Bazley's bounds for two electrons on a 3-sphere

Two electrons on the surface of a 3-sphere in ℝ⁴ have H = −½(∇₁² + ∇₂²) + V, with V = 5/r along the chord r, for unit radius. For a radius of 5 bohr the energy is E/25 hartree. E is the second level of symmetry ¹D°, whose states are functions of r times (x₁y₂ − x₂y₁)(z₁ − z₂) + (x₁z₂ − x₂z₁)(y₁ − y₂).

Bounds are rounded outwards (lower ones down, upper ones up). Gaps and other percentages come from the printed numbers.

Write the state as f(r) times the free state with orbital momenta 1 and 2. On f, H = 11/2 + K + V, and means ⟨…⟩ have the weight r⁶(4 − r²)^(3/2) on [0, 2]. Here Krᵏ = ¼k(k + 10) rᵏ − k(k + 5) rᵏ⁻², so Kr² = −14 + 6r² and Kr⁴ = −36r² + 14r⁴. ⟨Krᵏ⟩ = 0 and ⟨r⟩ = μ = (16384/3465)/π ≈ 1.505105 give ⟨r⁻¹⟩ = (11/24)μ, ⟨r²⟩ = 7/3, ⟨r³⟩ = (32/13)μ, ⟨r⁴⟩ = 6, ⟨r⁵⟩ = (256/39)μ, ⟨r⁶⟩ = 33/2, ⟨r⁷⟩ = (4096/221)μ, ⟨r⁸⟩ = 143/3 and ⟨r⁹⟩ = (229376/4199)μ.

K has eigenfunctions f₀ = 1, f₁ = 1 − (3/7)r² and f₂ = 1 − r² + (2/9)r⁴, at 0, 6 and 14, and ⟨f₁²⟩ = ⟨1 − (6/7)r² + (9/49)r⁴⟩ = 1 − 2 + 54/49 = 5/49 and ⟨f₂²⟩ = ⟨1 − 2r² + (13/9)r⁴ − (4/9)r⁶ + (4/81)r⁸⟩ = 1 − 14/3 + 26/3 − 22/3 + 572/243 = 5/243. If P projects on the first n, Schwarz's inequality gives Bazley's V ≥ P(PV⁻¹P)⁻¹P. K plus this smaller operator is an n × n matrix with all other levels untouched, so its levels are lower bounds. V⁻¹ = r/5 needs
⟨f₀|r|f₀⟩ = ⟨r⟩ = μ
⟨f₀|r|f₁⟩ = ⟨r − (3/7)r³⟩ = μ − (96/91)μ = −(5/91)μ
⟨f₁|r|f₁⟩ = ⟨r − (6/7)r³ + (9/49)r⁵⟩ = μ − (192/91)μ + (768/637)μ = (61/637)μ
⟨f₀|r|f₂⟩ = ⟨r − r³ + (2/9)r⁵⟩ = μ − (32/13)μ + (512/351)μ = −(1/351)μ
⟨f₁|r|f₂⟩ = ⟨r − (10/7)r³ + (41/63)r⁵ − (2/21)r⁷⟩ = μ − (320/91)μ + (10496/2457)μ − (8192/4641)μ = −(407/41769)μ
⟨f₂|r|f₂⟩ = ⟨r − 2r³ + (13/9)r⁵ − (4/9)r⁷ + (4/81)r⁹⟩ = μ − (64/13)μ + (256/27)μ − (16384/1989)μ + (917504/340119)μ = (6359/340119)μ.
Normalized, V⁻¹ ≈ [[0.3010, −0.05178, −0.005979], [−0.05178, 0.2825, −0.06401], [−0.005979, −0.06401, 0.2735]], which is inverted before rounding.
For n = 2, inverting and adding K gives [[3.430, 0.629], [0.629, 9.655]], with second eigenvalue 6.5425 + √(3.1125² + 0.629²) ≈ 9.718 < 14, so E − 11/2 ≥ 9.717.
For n = 3, inverting and adding K gives [[3.4445, 0.6847, 0.2355], [0.6847, 9.8742, 0.9217], [0.2355, 0.9217, 17.8769]], with second eigenvalue 9.836 < 24, so E − 11/2 ≥ 9.836.

From above, ⟨1/r − (3/7)r⟩ = (11/24)μ − (3/7)μ = (5/168)μ and ⟨1/r − (6/7)r + (9/49)r³⟩ = (11/24)μ − (6/7)μ + (288/637)μ = (815/15288)μ give the Ritz matrix [[3.449, 0.701], [0.701, 9.932]], with second eigenvalue 6.6905 + √(3.2415² + 0.701²) ≈ 10.007. Here are the bounds on E − 11/2, with gaps relative to V's shift of this level, about 3.86.
n | lower | upper | gap
2 | 9.717 | 10.007 | 7.5%
3 | 9.836 | 9.863 | 0.70%
4 | 9.8504 | 9.8571 | 0.17%
8 | 9.85557 | 9.85580 | 0.0060%
16 | 9.8557702 | 9.8557761 | 0.00015%
32 | 9.85577565 | 9.85577579 | 3.6×10⁻⁶%
The last step divides the gap by 0.00015/(3.6×10⁻⁶) ≈ 42 ≈ 2^5.4, and 93% of the rest is the lower bound's, measured from the middle of the final enclosure. Even functions miss the cusp f′(0)/f(0) = 5/6. Inner projections and Rayleigh–Ritz on 6 powers of r, odd ones included (20 ms), give 9.85577578067 ≤ E − 11/2 ≤ 9.85577578068. Altogether 15.35577578067 ≤ E ≤ 15.35577578068.